Six strictly correlated electrons in an exponential dot with a Gaussian core

In the continuous plane, six electrons have a density ρ that is the sum of a part ∝ exp(−r²), holding 2, and a part ∝ exp(−r), holding 4. Pairs at distance d repel with w = 1/d. V is the least mean repulsion of any plan, a joint distribution of the 6 positions with density ρ.

Bounds on V are rounded outwards (lower ones down, upper ones up), and percentages come from the printed numbers.

A first bound uses only ∫r²ρ = 2·1 + 4·6 = 26. As Σ_{i<j} d² = 6Σ|r_i|² − |Σr_i|², the mean d² of the 15 pairs is at most (2/5)·26 = 10.4, and since w is falling and convex in d², V is at least 15 times w at that d²: V ≥ 4.65.

Upper bounds. The mean number N(r) within r is 1, 2, … at r = 0.569, 0.893, 1.25, 1.75, 2.69. Cut ρ into 2400 thin annuli of equal weight, deal them into 400 equally likely configurations, optimize each one's angles and rotate it at random. Placing electrons at N(r) = t, 1 + t, 2 + t, … for 0 < t < 1 gives V ≤ 7.26456, the zigzag t, 2 − t, 2 + t, 4 − t, 4 + t, … gives 7.17309, and annealing the deal gives 7.15756 (6 s).

Lower bounds. Suppose w ≥ g = u(r) + u(r′) + Σ_{l≤L} K_l(r, r′) cos lθ at all radii and mutual angles θ, where each kernel K_l is positive semidefinite. Summed over all pairs and self-pairs, its term is a sum of squared multipole moments, which average at least those of ρ (zero for l > 0). So V ≥ 5∫ρu + ½∬ρρK₀ − ½Σ∫ρK_l(r, r). A semidefinite program finds g in 18 radial splines, and interval arithmetic checks it everywhere, lowering it slightly where needed. Gaps to the best plan are relative to its repulsion:
L | unknowns | V ≥ | gap | time | g at r = r′ = 1.2
0 | 171 | 5.93402 | 17% | 5 s | 0.417
1 | 342 | 7.00315 | 2.2% | 6 s | 0.577 + 0.202 cos θ
2 | 513 | 7.15677 | 0.011% | 9 s | 0.651 + 0.296 cos θ + 0.062 cos 2θ
3 | 684 | 7.15682 | 0.010% | 11 s | 0.653 + 0.298 cos θ + 0.063 cos 2θ + 0.001 cos 3θ
4 | 855 | 7.15683 | 0.010% | 14 s | 0.653 + 0.299 cos θ + 0.064 cos 2θ + 0.002 cos 3θ
Terms of g under 0.0005 in size are left out.

So 7.15683 ≤ V ≤ 7.15756. What follows is uncertified.

The bound's derivative approximates the Kantorovich potential v = δV/δρ; a trap −v would balance the repulsion. The last three columns are averages over the best plan, for an electron at r and for the count within r:
r | N(r) | ρ | v − v(4.7) | r² × outward force | distance to nearest neighbour | count's variance
0.23 | 0.19 | 1.1 | 3.17 | 0.04 | 1.1 | 0.16
0.42 | 0.59 | 0.95 | 3.00 | 0.19 | 1.1 | 0.24
0.61 | 1.12 | 0.78 | 2.77 | 0.48 | 1.1 | 0.13
0.79 | 1.68 | 0.63 | 2.52 | 0.87 | 1.1 | 0.41
0.96 | 2.20 | 0.50 | 2.29 | 1.27 | 1.2 | 0.48
1.1 | 2.61 | 0.40 | 2.10 | 1.61 | 1.2 | 0.32
1.4 | 3.35 | 0.25 | 1.72 | 2.27 | 1.4 | 0.28
1.6 | 3.75 | 0.18 | 1.51 | 2.63 | 1.5 | 0.45
2 | 4.34 | 0.098 | 1.14 | 3.21 | 1.8 | 0.39
2.5 | 4.85 | 0.053 | 0.793 | 3.73 | 2.1 | 0.15
3.4 | 5.41 | 0.021 | 0.367 | 4.31 | 2.8 | 0.24
4.7 | 5.79 | 0.0058 | 0 | 4.71 | 4.0 | 0.16

How closely the rounded series for g follow w at r = r′ = 1.2:
θ | w | L = 1 | L = 2 | L = 4
15° | 3.192 | 0.772 | 0.991 | 0.999
30° | 1.610 | 0.752 | 0.938 | 0.944
45° | 1.089 | 0.720 | 0.860 | 0.863
60° | 0.833 | 0.678 | 0.768 | 0.769
75° | 0.684 | 0.629 | 0.674 | 0.674
90° | 0.589 | 0.577 | 0.589 | 0.589
105° | 0.525 | 0.525 | 0.521 | 0.522
120° | 0.481 | 0.476 | 0.472 | 0.474
150° | 0.431 | 0.402 | 0.426 | 0.426
180° | 0.417 | 0.375 | 0.417 | 0.416

Each program's dual is a relaxed pair distribution. In any plan 6 + 2⟨Σ_{i<j} cos lθ⟩ is a mean square, but these distributions need to keep it nonnegative only for l ≤ L:
l | L = 1 | L = 2 | L = 4 | plan
1 | 0.6 | 0.008 | 0.008 | ≈0
2 | −18 | 2.6 | 2.6 | 2.7
3 | 18 | −0.2 | 0.03 | 0.001
4 | 19 | 15 | 15 | 16
5 | −7 | −0.8 | 0.009 | 0.006
6 | 4 | 10 | 7 | 9

Some of the plan's configurations, as radii and angles from the outermost, with their repulsion before rounding:
5.6 at 0°, 1.5 at 137°, 1.5 at 229°, 1.1 at 49°, 1.0 at 317°, 0.16 at 180°: repulsion 7.06
4.3 at 0°, 2.0 at 175°, 1.3 at 266°, 1.2 at 86°, 0.79 at 355°, 0.29 at 180°: repulsion 7.15
3.6 at 0°, 2.0 at 134°, 1.8 at 235°, 0.87 at 55°, 0.81 at 314°, 0.38 at 180°: repulsion 7.19
3.2 at 0°, 2.4 at 150°, 1.6 at 251°, 0.97 at 71°, 0.65 at 330°, 0.46 at 179°: repulsion 7.21
2.8 at 0°, 2.2 at 127°, 2.1 at 238°, 0.75 at 57°, 0.71 at 307°, 0.53 at 180°: repulsion 7.22